Classical Heisenberg spins on the Shastry–Sutherland lattice, with J₁ and J₂

The infinite Shastry–Sutherland lattice has sites (1,−2), (−2,−1), (2,1), (−1,2), repeated with periods (6,0) and (0,6), with metric R² = x² + y². Each site has a classical unit vector S in three dimensions, and H = Σ J Sᵢ·Sⱼ, counting each pair once, with couplings labelled by symmetry class.

class | R² | example | pairs per site
1 | 8 | (4,−1) to (2,1) | 1/2
2 | 10 | (2,1) to (−1,2) | 2

Bound the ground-state energy per site, E₀, for (J₁, J₂) = (4, 3), (2, −1), (1, 1) and (6, −5).

Decimal bounds are rounded outwards (lower ones down, upper ones up). Gaps come from the printed bounds.

The Luttinger–Tisza method relaxes |S| = 1 on every site to ⟨|S|²⟩ = 1 on average. The energy is then a quadratic form in Fourier modes, so E₀ ≥ min λ(k), where λ is the lowest eigenvalue of Λ = ½ Σ J e^(ik·r), summed over the separations r from one sublattice to another. Here k·r = ux + vy, and the sublattices are those of (2,1), (1,−2), (−1,2) and (−2,−1). The nonzero upper entries are
Λ₁₂ = Λ₃₄ = (1/2)J₂(e^(i(−u+3v)) + e^(i(−u−3v)))
Λ₁₃ = Λ₂₄ = (1/2)J₂(e^(i(3u+v)) + e^(i(−3u+v)))
Λ₁₄ = (1/2)J₁ e^(i(2u−2v))
Λ₂₃ = (1/2)J₁ e^(i(−2u−2v))

Symmetric points of the zone, with some exact eigenvalues, are:
k₁ = (0°, 0°): (J₁ − 4J₂)/2, −J₁/2 (×2), (J₁ + 4J₂)/2
k₂ = (30°, 0°)
k₃ = (30°, 30°): −J₁/2 (×2), J₁/2 (×2)

For (4, 3), in terms of each class's mean C = ⟨Sᵢ·Sⱼ⟩, the energy per site is E = 2C₁ + 6C₂ ≥ −8. A squared sum of the spins a, b, c, … of a cluster is never negative, and averaging it over the cluster's symmetry images constrains these means. Brackets give the classes of its pairs. Elaborate squares can do better than simple ones, but are listed only where they match the best bound from λ.
On the triangle a (2,1), b (−1,2), c (1,4) [bc in class 1; ab, ac in 2], L₁ = ⟨|3a + 2b + 2c|²⟩ = 17 + 8C₁ + 24C₂ ≥ 0. So E + 17/4 = (1/4)L₁ ≥ 0.
In floating point, λ = −4, −3.6056, −2 at the symmetric points. The least found is −17/4, at k = (13.3°, 3.2°).
Coplanar spins at azimuth k·r + φ on the site at r (one φ for each sublattice), with k = (0°, −13.8°), φ = (0°, 180°, −124.8°, 55.2°), all at polar angle 90° (as whenever none is given), have C = (0.12533323, −0.75011107) and E ≤ −4.2499. So −17/4 ≤ E₀ ≤ −4.2499. Relative to the size of the upper bound, the gaps were 88% (bonds) and 0.0024% (squares, at the level of rounding). The lower bound used only ⟨|S|²⟩ = 1, so it holds for every mode. The uniform mode has eigenvalue 8, so at magnetization M, E ≥ −17/4 + (49/4)M², and a field h ≥ 49/2, which adds −hM, saturates the spins.

For (2, −1), E = C₁ − 2C₂ ≥ −3.
On the sites of L₁, L₂ = ⟨|b + c − a|²⟩ = 3 + 2C₁ − 4C₂ ≥ 0. So E + 3/2 = (1/2)L₂ ≥ 0.
Here λ = −1, −1.4142, −1 at the symmetric points. The least found is −3/2, at k = (20°, 0°).
Coplanar spins with k = (0°, −20°), φ = (0°, 0°, 80°, 80°) have C = (−1/2, 1/2) and E = −3/2. So E₀ = −3/2. The gaps were 100% (bonds) and 0 (squares).

For (1, 1), E = (1/2)C₁ + 2C₂ ≥ −5/2.
On the sites of L₁, ⟨|2a + b + c|²⟩ = 6 + 2C₁ + 8C₂, so L₃ = 3 + C₁ + 4C₂ ≥ 0. So E + 3/2 = (1/2)L₃ ≥ 0.
Here λ = −3/2, −1.1180, −1/2 at the symmetric points. The least found is −3/2, at k₁.
Collinear spins with k = (0°, 0°), φ = (0°, 180°, 180°, 0°) have C = (1, −1) and E = −3/2. So E₀ = −3/2. The gaps were 67% (bonds) and 0 (squares).

For (6, −5), E = 3C₁ − 10C₂ ≥ −13.
On the sites of L₁, ⟨|b + c − 2a|²⟩ = 6 + 2C₁ − 8C₂, so L₄ = 3 + C₁ − 4C₂ ≥ 0. So E + 15/2 = (1/2)L₂ + 2L₄ ≥ 0.
Here λ = −7, −5.8310, −3 at the symmetric points. The least found is −43/6, at k = (8.4°, 6.8°). A grid of N steps along each reciprocal period misses at most B(2π/N)²/8, where B sums bounds on Λ's second derivatives in those phases. With B = 31/9, the grids N = 8, 64, 8192 (refined only where needed, in interval arithmetic) have the least λ = −7.1664, −7.1667, −43/6, and so prove E₀ ≥ −7.44, −7.1709, −7.1667, in 3 s.
Coplanar spins with k = (0°, −11.2°), φ = (0°, 0°, 44.7°, 44.7°) have C = (0.38912, 0.83340) and E ≤ −7.1666. So −7.1667 ≤ E₀ ≤ −7.1666. The gaps were 81% (bonds), 4.7% (squares) and 0.0014% (Luttinger–Tisza, all from the grid and rounding).